Sturmian bounds for H₆⁵⁺ as a piece of the face-centred cubic lattice

Nuclei 1–6, each of charge 1, are fixed at (0,1,0), (1,0,0), (1,1,1), (2,2,1), (2,3,2) and (3,2,2), in units of 2.5/√2. An electron in ℝ³, at distances r₁, …, r₆ from them, has H = −½Δ − 1/r₁ − … − 1/r₆ in atomic units. We enclose its ground energy E.

Bounds are rounded outwards (lower ones down, upper ones up), and the ratios Mv/v up for E's lower bound and down for its upper one. Gaps and percentages of −E come from the printed bounds.

The point group C₂h makes the sites within {1,2,5,6} and {3,4} equivalent. The table gives the distances Rᵢⱼ, the potential of the other charges Zⱼ, and ⟨H⟩ (rounded up) in each nucleus's own 1s orbital. Distances, overlaps and matrices are shown rounded, but used unrounded.
site | to 1 | to 2 | to 3 | to 4 | to 5 | to 6 | Σ Zⱼ/Rᵢⱼ | 1s energy
1 | 0 | 2.5 | 2.5 | 4.33 | 6.12 | 6.61 | 1.35 | −1.82
3 | 2.5 | 2.5 | 0 | 2.5 | 4.33 | 4.33 | 1.66 | −2.13
Site 3 gives E ≤ −2.13, and merging all 6 units of charge gives E ≥ −18.

In the inner product of −½Δ + k²/2, k/rᵢ = Σₙ Pᵢₙ/n, where Pᵢₙ projects on the n² Sturmians of shell n about site i (hydrogen orbitals, all with exponent k). So H ≥ −k²/2 exactly when K = Σ ZᵢPᵢₙ/n is at most k (Birman–Schwinger). Past shell N, replacing 1/n by 1/(N+1) raises K and gives a lower bound on E, while replacing it by 0 gives an upper bound. As Σₙ Pᵢₙ = 1, either leaves a finite matrix.

For N = 1, K ≤ 3 + ½Σ ZᵢPᵢ₁, and that sum's nonzero eigenvalues are those of Mᵢⱼ = S(Rᵢⱼ)Zⱼ, with the overlap S(R) = (1+kR)e^(−kR). For a positive v, the top one lies between the least and greatest (Mv)ᵢ/vᵢ (Collatz–Wielandt). At k = 3.55, S(2.5) = 0.0014 and the rest are under 0.0005. With v = 1 the greatest ratio is 1.005. So K ≤ 3 + 1.005/2 ≤ 3.55, and E ≥ −6.30125.
For the upper bound, K ≥ Σ ZᵢPᵢ₁. At k = 1.35, S(2.5) = 0.150, S(4.33) = 0.020, S(6.12) = 0.0024 and S(6.61) = 0.0013. Here are M, with its columns summed over equivalent sites, and a v:
M | 1,2,5,6 | 3,4 | v | Mv/v
1 | 1.153 | 0.170 | 2 | 1.407
3 | 0.339 | 1.150 | 3 | 1.375
So K reaches 1.375 ≥ 1.35, and E ≤ −0.91125.

More shells, with k tuned, give these bounds in interval arithmetic. Only functions invariant under C₂h are needed, as the ground state is positive.
N | functions | tail 6/(N+1) | lower | upper | gap/(−E) | time
1 | 2 | 3 | −6.14 | −0.94 | 229% | 10 ms
2 | 9 | 2 | −3.61 | −1.30 | 102% | 10 ms
3 | 24 | 3/2 | −2.74 | −1.65 | 48% | 10 ms
4 | 50 | 6/5 | −2.46 | −1.90 | 25% | 20 ms
6 | 147 | 6/7 | −2.32 | −2.18 | 6.2% | 40 ms
8 | 324 | 2/3 | −2.289 | −2.249 | 1.8% | 90 ms
12 | 1014 | 6/13 | −2.280 | −2.268 | 0.53% | 1.1 s
15 | 1920 | 3/8 | −2.2775 | −2.2719 | 0.25% | 4.5 s
From N = 8 to 15 the gap falls like N^−3.1. The upper bound passes site 3's −2.13 by N = 6. An uncertified Ritz calculation in 294 Gaussians gives −2.2754.

A cut only misprices the weight beyond it. Here, uncertified, are the N = 15 trial state's weights ⟨Pᵢₙ⟩ in percent, the Gaussians' ⟨1/rᵢ⟩ = −∂E/∂Zᵢ, and the same derivative of the N = 2 lower bound.
site | n=1 | 2 | 3 | 4 | 5 | 6 | n>6 | ⟨1/rᵢ⟩ | at N=2
1 | 3.3 | 7.9 | 16.8 | 22.1 | 17.6 | 12.6 | 19.7 | 0.345 | 1.07
3 | 29.7 | 24.1 | 18.1 | 15.8 | 7.5 | 2.2 | 2.6 | 0.705 | 1.30
So ⟨−½Δ⟩ ≈ −2.275 + 4×0.345 + 2×0.705 ≈ 0.52. Cutting only some sites from 8 shells to 2 drops the lower bound from −2.289 to −3.219 for {1,2,5,6} (41% of −E) and −2.438 for {3,4} (6.6%).

Taking one nucleus away, with the others fixed, releases its repulsion less the rise in E:
removed | N | new E | repulsion lost | net energy released
1 | 8 | [−2.023, −1.993] | [1.3454, 1.3455] | [1.060, 1.097]
3 | 10 | [−1.873, −1.851] | [1.6618, 1.6619] | [1.235, 1.263]
Losing nucleus 3 provably releases most among these.